Lehmann's bounds on two ³E″ levels of two electrons on six charges 5/4 (triangular prism, R = 1.5 bohr)

Two electrons move in the continuum around fixed point charges: a right triangular prism with every edge R has X(1), X(2) and X(3) at its base, and X(4), X(5) and X(6) above them in that order, where R = 1.5. In atomic units Ĥ = h₁ + h₂ + 1/r₁₂, with h = −∇²/2 − (5/4)/r_X(1) − (5/4)/r_X(2) − (5/4)/r_X(3) − (5/4)/r_X(4) − (5/4)/r_X(5) − (5/4)/r_X(6). Energies omit the Coulomb energy among the centres, 9·(25/16)/1.5 + 6·(25/16)/2.1213 ≈ 13.794. The point group is D3h, with X(1) at (0.87, 0, −0.75) and the others placed by symmetry. In the sector ³E″ (transforming like xz), the levels are E₀ ≤ E₁ ≤ …, with each multiplet counted once. Enclose the lowest few together.

Energy bounds are rounded outwards (lower ones and ρ down, upper ones up), and certified gaps are rounded up. The height above E₀ and its percentage come from the printed bounds.

The states of h below −1.44 are counted by the eigenvalues above 1 of its Birman–Schwinger kernel. Expanding that in 1224 Sturmians, with a bound on the rest, shows that eigenvalue number 27 is at most 0.953, so there are only 26: 6×a₁′ + 3×a₂″ + 5×e′ + 3×e″ + a₂′. Gaussian orbitals |i⟩ approximate those, and 2×a₁′ + e′ more allow for correlation. Bounds on their residuals prove h ≥ Σ eᵢ|i⟩⟨i| − 1.44(1 − P), where P projects on all 30. These are the main ones used below, with their radius about the centre of charge and their e:

orbital | √⟨r²⟩ | e
1a₁′ | 1.11 | −5.262
1a₂″ | 1.38 | −4.234
1e′ | 1.41 | −4.005
1e″ | 1.67 | −3.055
2e′ | 1.9 | −2.571
3e′ | 2.7 | −2.077
2e″ | 2.6 | −1.806
3e″ | 3.3 | −1.618

Without repulsion a configuration has its bare energy, the sum of its e. A state with an electron outside P is only known to lie above −5.262 − 1.44 = −6.702, a ceiling on every bound from these orbitals. Bazley's projection restores part of the repulsion: by Cauchy–Schwarz, 1/r₁₂ is at least the operator that is (Q r₁₂ Q)⁻¹ on a set Q of configurations and 0 elsewhere, so that replacement lowers every level.

Alone in Q, a configuration is lifted by 1/⟨r₁₂⟩, which is less than its true ⟨1/r₁₂⟩, while the others stay at their bare energies. The lowest few are:

sector | configuration | bare | ⟨r₁₂⟩ | bare + 1/⟨r₁₂⟩ | ⟨1/r₁₂⟩
³E″ | 1a₁′ 1e″ | −5.262 − 3.055 = −8.317 | 1.899 | −7.79 | 0.601
³E″ | 1a₂″ 1e′ | −4.234 − 4.005 = −8.239 | 1.871 | −7.70 | 0.606
³E″ | 1a₁′ 2e″ | −5.262 − 1.806 = −7.068 | 2.650 | −6.69 | 0.443
³E″ | 1e′ 1e″ | −4.005 − 3.055 = −7.060 | 2.289 | −6.62 | 0.494
³E″ | 1a₁′ 3e″ | −5.262 − 1.618 = −6.880 | 3.242 | −6.57 | 0.367
³E″ | 1a₂″ 2e′ | −4.234 − 2.571 = −6.805 | 2.233 | −6.36 | 0.520
³E″ | 1a₂″ 3e′ | −4.234 − 2.077 = −6.311 | 2.888 | −5.96 | 0.411

That projection supplies a ρ ≤ Eₙ. Take the lowest n Ritz functions ψ of K correlated Gaussians, with upper bounds λ and residuals r = (Ĥ − λ)ψ. If their matrix of (Ĥ − x)(Ĥ − ρ) has k negative eigenvalues, then at least k levels lie between x and ρ, so Eₙ₋ₖ > x. That is Lehmann's bound. Even with half its kinetic energy, h is certified to stay above −6.1. So with T the electrons' kinetic energy and any s > 0, Ĥ + c ≥ (T + s)/2 for c = 12.2 + s/2. Dividing the product by Ĥ + c gives a weighted bound, in which (ρ + c)μ takes the place of ‖r‖² when x is near λ, for a certified μ ≥ 2⟨r|(T + s)⁻¹|r⟩. For comparison, "one by one" estimates the gap from applying that to single functions from the top down, each taking as its ρ the better of the result for the level above and Bazley's bound on it.

³E″ has 8·3 (a₁′⊗e″) + 3·6 (a₂″⊗e′) + 6·3 (e′⊗e″) + 3·1 (e″⊗a₂′) = 63 configurations. With Q made from the lowest orbitals:

orbitals | size of Q | E₀ ≥ | E₁ ≥ | E₂ ≥
4 | 1 | −8.317 | −7.705 | −7.068
6 | 3 | −7.792 | −7.702 | −7.068
8 | 5 | −7.787 | −7.693 | −7.068
13 | 12 | −7.785 | −7.677 | −7.068
19 | 28 | −7.775 | −7.676 | −6.880
26 | 51 | −7.768 | −7.672 | ceiling
27 | 54 | −7.768 | −7.672 | ceiling
30 | 63 | −7.767 | −7.669 | ceiling

Take n = 2, ρ = −6.702, s = 2 and c = 13.2. In brackets is each Ritz value's gap to its weighted lower bound, with both rounded outwards:

K | λ₀ | λ₁ | seconds
4 | −7.651 (0.832) | −7.575 (0.787) | 0.3
8 | −7.701 (0.391) | −7.619 (0.293) | 0.6
16 | −7.728 (0.123) | −7.638 (0.110) | 1.7
32 | −7.735 (0.029) | −7.643 (0.030) | 8.0
64 | −7.7369 (0.0066) | −7.6451 (0.0066) | 24
128 | −7.7373 (0.0014) | −7.6454 (0.0015) | 86

At K = 128, the certified gaps compare with the estimates from the matrix's diagonal alone:

level | ‖r‖²/(ρ − λ) | unweighted gap | μ(ρ + c)/(ρ − λ) | weighted gap | one by one
E₀ | 0.172/1.0353 ≈ 0.17 | 0.17 | 0.000218·6.498/1.0353 ≈ 0.0014 | 0.0014 | 0.013
E₁ | 0.146/0.9434 ≈ 0.15 | 0.16 | 0.000207·6.498/0.9434 ≈ 0.0014 | 0.0015 | 0.0014

level | leading configurations (uncertified) | best enclosure | height above E₀
E₀ | 1a₁′ 1e″ 95% | [−7.7387, −7.7373] | —
E₁ | 1a₂″ 1e′ 95% | [−7.6469, −7.6454] | [0.0904, 0.0933] (±1.6%)